Weighted clusters for the mixed-spin (1, 1/2) Heisenberg model on the rhombus-decorated square lattice

Spins 1 (A sites) and 1/2 (B sites) sit on the infinite square lattice with every bond replaced by two paths of two bonds. Its 2D cell has five sites (A, B1 to B4), and B1(0,1) is B1 shifted by (0,1) cells. Each cell's eight bonds are equivalent, with J = 1: A–B1, A–B1(0,1), A–B2, A–B2(1,0), A–B3, A–B3(−1,0), A–B4, A–B4(0,1).
H = Σ J Sᵢ·Sⱼ counts each bond once, with ħ = 1. Bound the ground-state energy per site, e.

Bounds are rounded outwards (lower ones down, upper ones up), and a tiny safety margin can shift even round values. Gaps and percentages come from the printed numbers.

Let c be the mean of ⟨S·S⟩ over the bonds. Then e = 1.6 c. Adding angular momenta shows 8c ≥ −5 on an eight-arm star. Multiplying by 0.2 gives e ≥ −1.0000.

Any state bounds e from above. These repeat a unit along the given cell vectors, perhaps with commuting or disjoint gates on top, so that interval arithmetic can evaluate them on the infinite lattice.
optimized unit | repeated by | e ≤
five unentangled spins | (1,0) (0,1) | −0.8 + 10⁻⁶
five spins with 8 commuting gates exp(−iθSᶻSᶻ), one a bond, in local axes | (1,0) (0,1) | −0.9439
two 10-site clusters | (2,0) (0,2) | −0.9017
two 10-site clusters joined by four 4-site gates | (2,0) (0,2) | −0.9650

For Anderson's cluster bound, spread one cell's total coupling, 8 for c, over the matching terms in a cluster, to make an operator W. Averaged over its symmetry copies, ⟨W⟩ = 5e in the ground state, so e ≥ λ/5 for its lowest eigenvalue λ. The weights can be tuned, and other terms added with weights that cancel over equivalent places, since neither changes that average. These are six of 50 clusters tried with tuned weights, each the best trade-off of bound and simplicity in its size range, except V, picked as a weaker contrast:
I, B1 with its two neighbours: B1, A, A(0,−1)
II, A with six of its eight neighbours: A, B1, B2, B2(1,0), B3, B3(−1,0), B4
III, A with its eight neighbours: A, B1, B2, B3, B4, B1(0,1), B2(1,0), B3(−1,0), B4(0,1)
IV, A with its eight neighbours and one further site: A, B1, B2, B2(1,0), B1(0,1), B3, B3(−1,0), B4, B4(0,1), A(0,−1)
V, a square with eight of its twelve neighbours: A, B1, A(0,−1), B4, B2, B3, B2(1,0), B2(0,−1), B3(−1,0), B3(0,−1), B2(1,−1), B3(−1,−1)
VI, A with its eight neighbours and four further sites: A, B1, B2, B3, B4, B1(0,1), B2(1,0), B3(−1,0), B4(0,1), A(1,0), A(−1,0), A(0,1), A(0,−1)

The table has certified lower bounds on e, with the number of free weights in brackets. The gap is from a row's best bound to the best trial state's energy, relative to that energy's magnitude, 0.9650.
cluster | sites | bonds | equal weights | tuned weights | added pair terms | added four-site terms | gap | seconds
I | 3 | 2 | −1.2001 | none free | none free | not run | 24% | <0.1
II | 7 | 6 | −1.0667 | −1.0667 (1) | −1.0667 (2) | −1.0667 (5) | 11% | 0.2
III | 9 | 8 | −1.0001 | none free | none free | none free | 3.6% | 0.2
IV | 10 | 10 | −1.0523 | −1.0001 (3) | −1.0001 (9) | −1.0001 (83) | 3.6% | 0.8
V | 12 | 12 | −1.0520 | −1.0467 (1) | −1.0467 (2) | −1.0466 (5) | 8.5% | 0.9
VI | 13 | 16 | −1.1156 | −0.9987 (1) | none free | not run | 3.5% | 6
On VI, tuned weights close 78% of the gap from −1.1156 and added pair terms none. The 10 sites of IV beat the 12 of V by 0.0465.

Number the sites of III from 1 to 9. Equal weights put 1 for c on 1–2, 1–3, 1–4, 1–5, 1–6, 1–7, 1–8, 1–9. For total Sᶻ = 1, 2, 3, 4, 5, W's lowest levels are −5.0000, −5.0000, −5.0000, −1.0000, 4.0000, and no other sector goes below the least of them. Interval Cholesky factorization proves W ≥ −5.0001, so e ≥ −1.0001.

The best lower bound is the table's entry for VI with tuned weights, whose certificate isn't printed. So −0.9987 ≤ e ≤ −0.9650, which is 0.1650 to 0.1987 below the unentangled state's −0.8. Quantum Monte Carlo on 980 sites at temperature 1/20 gives an uncertified −0.9674 ± 0.0002, 93% of the way from the lower bound to the upper.